Casimir bounds for spins 1/2 and 3/2 on a tetrahedron with a bridging site beside each edge

Sites 1, 2, 3, 4 have spin s = 3/2; sites 5…10 have spin s = 1/2. H = Σ J Sᵢ·Sⱼ over 18 bonds:
J = 3 on 1–5, 1–6, 1–7, 2–5, 2–8, 2–9, 3–6, 3–8, 3–10, 4–7, 4–9, 4–10
J = 1 on 1–2, 1–3, 1–4, 2–3, 2–4, 3–4
Bound E₀, the lowest of its 16,384 energies, by splitting H into solvable pieces.

Bounds are rounded outwards (lower ones down, upper ones up). Gaps, the slack and its shares come from the printed numbers.

If H is a sum of pieces, E₀ is at least the sum of their lowest eigenvalues. S(A) sums the spins on the sites A, so S(A)² = Σ s(s+1) + 2Σ Sᵢ·Sⱼ. Two such spins of sizes a and b, coupled to c (written a ⊗ b → c), have S(A)·S(B) = [c(c+1) − a(a+1) − b(b+1)]/2. Images are under the 24 symmetries generated by (3 4)(6 7)(8 9), (2 3)(5 6)(9 10) and (1 2)(6 8)(7 9).

Minimizing each bond, E₀ ≥ −6×(3/2)×(3/2 + 1) − 12×3×(1/2)×(3/2 + 1) = −67.5. That would need S₁·S(2…7) = −3×3.75 − 3×1.25 = −15, below its minimum −10.5.

A star is a site with some of its neighbours. A linear program shares the couplings among stars:
  0.5 S₁·S(2…7) ≥ −0.5×(3/2)×(6 + 1) = −5.25; likewise S₂·S(1,3,4,5,8,9), S₃·S(1,2,4,6,8,10) and S₄·S(1,2,3,7,9,10)
  2.5 S₅·S(1,2) ≥ −2.5×(1/2)×(3 + 1) = −5; likewise S₆·S(1,3), S₇·S(1,4), S₈·S(2,3), S₉·S(2,4) and S₁₀·S(3,4)
Pairs in several pieces get their full J: 2×0.5 = 1 on 1–2; 2.5 + 0.5 = 3 on 1–5 (and pairs equivalent by symmetry). So E₀ ≥ −4×5.25 − 6×5 = −51. No weights do better: ⟨Sᵢ·Sⱼ⟩ = −2.5 on 1–2, 1–3, 1–4, 2–3, 2–4, 3–4; −1 on 1–5, 1–6, 1–7, 2–5, 2–8, 2–9, 3–6, 3–8, 3–10, 4–7, 4–9, 4–10 obeys all such inequalities at this energy. But it makes S(1,2,3,4)² = 15 + 2×(−6×2.5) = −15, below its minimum 0.

Adding triangles and tetrahedra:
  0.5 S(1,2,3,4)² ≥ 0
  3 S₅·S(1,2) ≥ −3×(1/2)×(3 + 1) = −6; likewise S₆·S(1,3), S₇·S(1,4), S₈·S(2,3), S₉·S(2,4) and S₁₀·S(3,4)
Subtract the squares' s(s+1) terms, 2×3.75 = 7.5. So E₀ ≥ −6×6 − 7.5 = −43.5. Bicliques such as S(1,2)·S(3,4,5) gain nothing.

S(A)², S(B)² and S(A)·S(B) commute, so mixed pieces are solvable too, bonded or not:
  (1/24) S(1,2)·S(3…9) + (17/576) S(1,2)² + (1/72) S(3…9)² is least at 2 ⊗ 5/2 → 1/2: (1/24)×(−7) + (17/576)×6 + (1/72)×(35/4) = 1/144 [6 images]
  −(1/18) S₅·S(3,4,6,9) + (1/144) S(3,4,6,9)² is least at 1/2 ⊗ 2 → 5/2: −(1/18)×1 + (1/144)×6 = −1/72 [12 images]
  −(1/12) S₅·S(3,4,10) + (1/72) S(3,4,10)² is least at 1/2 ⊗ 3/2 → 2: −(1/12)×(3/4) + (1/72)×(15/4) = −1/96 [6 images]
  (199/72) S₅·S(1,2) + (199/576) S(1,2)² is least at 1/2 ⊗ 2 → 3/2: (199/72)×(−3/2) + (199/576)×6 = −199/96 [6 images]
Pairs in several pieces get their full J: 199/288 + 17/288 + 4×1/24 + 2×1/36 + 2×1/72 = 1 on 1–2; 199/72 + 3×1/24 + 3×1/36 + 2×1/72 = 3 on 1–5; 2×1/24 + 3×1/36 + 2×1/72 − 2×1/18 − 1/12 = 0 on 1–8; 4×1/36 − 2×1/18 = 0 on 5–6; 4×1/36 + 4×1/72 − 2×1/12 = 0 on 5–10 (and pairs equivalent by symmetry). Subtract the squares' s(s+1) terms, 5×(15/4) + (2/3)×(3/4) = 77/4. So E₀ ≥ 6×1/144 − 12×1/72 − 6×1/96 − 6×199/96 − 77/4 = −255/8.

Any state's mean energy bounds E₀ from above. A collinear state with 2, 3, 4 down frustrates 1–5, 1–6, 1–7, 2–3, 2–4, 3–4 and gives −12×2.25 + 6×2.25 = −13.5. In a coupled state Sᵢ acts as gᵢS(A) (projection theorem), with g = 1 at first. Joining A to B adds the energy K times the product S(A)·S(B), where K = Σ J gᵢgⱼ over the bonds between them:
  Align S(1,10) to 2: g = 1/4 for s = 1/2 and 3/4 for s = 3/2.
  Align S(3,7) to 2: g = 1/4 for s = 1/2 and 3/4 for s = 3/2.
  Align S(5,8) to 1: g = 1/2.
  S(1,10) with S(3,7), 2 ⊗ 2 → 2: product (6 − 6 − 6)/2 = −3, K = 1×(3/4)×(3/4) + 2×3×(1/4)×(3/4) = 1.6875, energy −5.0625; g scales by 1/2 and 1/2.
  S₂ with S(5,8), 3/2 ⊗ 1 → 1/2: product (0.75 − 3.75 − 2)/2 = −2.5, K = 2×3×(1/2) = 3, energy −7.5; g scales by (3.75 − 2.5)/0.75 = 5/3 and −2/3.
  S(2,5,8) with S₄, 1/2 ⊗ 3/2 → 2: product (6 − 0.75 − 3.75)/2 = 0.75, K = 1×(5/3) = 5/3, energy 1.25; g scales by (0.75 + 0.75)/6 = 1/4 and 3/4.
  S(1,3,7,10) with S₆, 2 ⊗ 1/2 → 3/2: product (3.75 − 6 − 0.75)/2 = −1.5, K = 2×3×(3/8) = 2.25, energy −3.375; g scales by (6 − 1.5)/3.75 = 6/5 and −1/5.
  S(2,4,5,8) with S₉, 2 ⊗ 1/2 → 3/2: product (3.75 − 6 − 0.75)/2 = −1.5, K = 3×(5/12) + 3×(3/4) = 3.5, energy −5.25; g scales by (6 − 1.5)/3.75 = 6/5 and −1/5.
  S(1,3,6,7,10) with S(2,4,5,8,9), 3/2 ⊗ 3/2 → 0: product (0 − 3.75 − 3.75)/2 = −3.75, K = 2×1×(9/20)×(1/2) + 2×1×(9/20)×(9/10) + 2×3×(−1/10)×(9/20) + 2×3×(3/20)×(9/10) = 1.8, energy −6.75.
So E₀ ≤ −5.0625 − 7.5 + 1.25 − 3.375 − 5.25 − 6.75 = −26.6875, with S = 0.

method | certified E₀ | relative gap to −30.106
18 bonds | ≥ −67.500 | 124%
+ 234 stars | ≥ −51.000 | 69%
+ 11 triangles and tetrahedra | ≥ −43.500 | 44%
+ 21 bicliques | ≥ −43.500 | 44%
30 pieces as above | ≥ −31.875 | 5.9%
SDP, ⟨O†O⟩ ≥ 0 for O linear in the spins (5 moments, <0.1 s) | ≥ −42.751 | 42%
SDP, O quadratic (52 moments, <0.1 s) | ≥ −31.416 | 4.4%
collinear | ≤ −13.500 | 55%
coupled | ≤ −26.687 | 11%
diagonalization (blocks ≤ 564, 0.2 s) | −30.107 to −30.106 | 0

Uncertified ⟨Sᵢ·Sⱼ⟩, averaged over images, in the ground state (coupled state in brackets): −0.87 (−0.86) on 1–2, −0.69 (−0.60) on 1–5. The last split's slack, −30.106 + 31.875 = 1.769, divides among its pieces by how far their means in that state (from unrounded correlations) exceed their minima:
piece | mean | minimum | share with images
(199/72) S₅·S(1,2) + (199/576) S(1,2)² | −1.831 | −199/96 | 82%
−(1/18) S₅·S(3,4,6,9) + (1/144) S(3,4,6,9)² | −0.0001 | −1/72 | 9%
−(1/12) S₅·S(3,4,10) + (1/72) S(3,4,10)² | 0.010 | −1/96 | 7%
(1/24) S(1,2)·S(3…9) + (17/576) S(1,2)² + (1/72) S(3…9)² | 0.0117 | 1/144 | 2%

Diagonalization finds S = 0 for the ground state. It puts other total spins, led by 1, above −28.684, so at least 1.422 higher.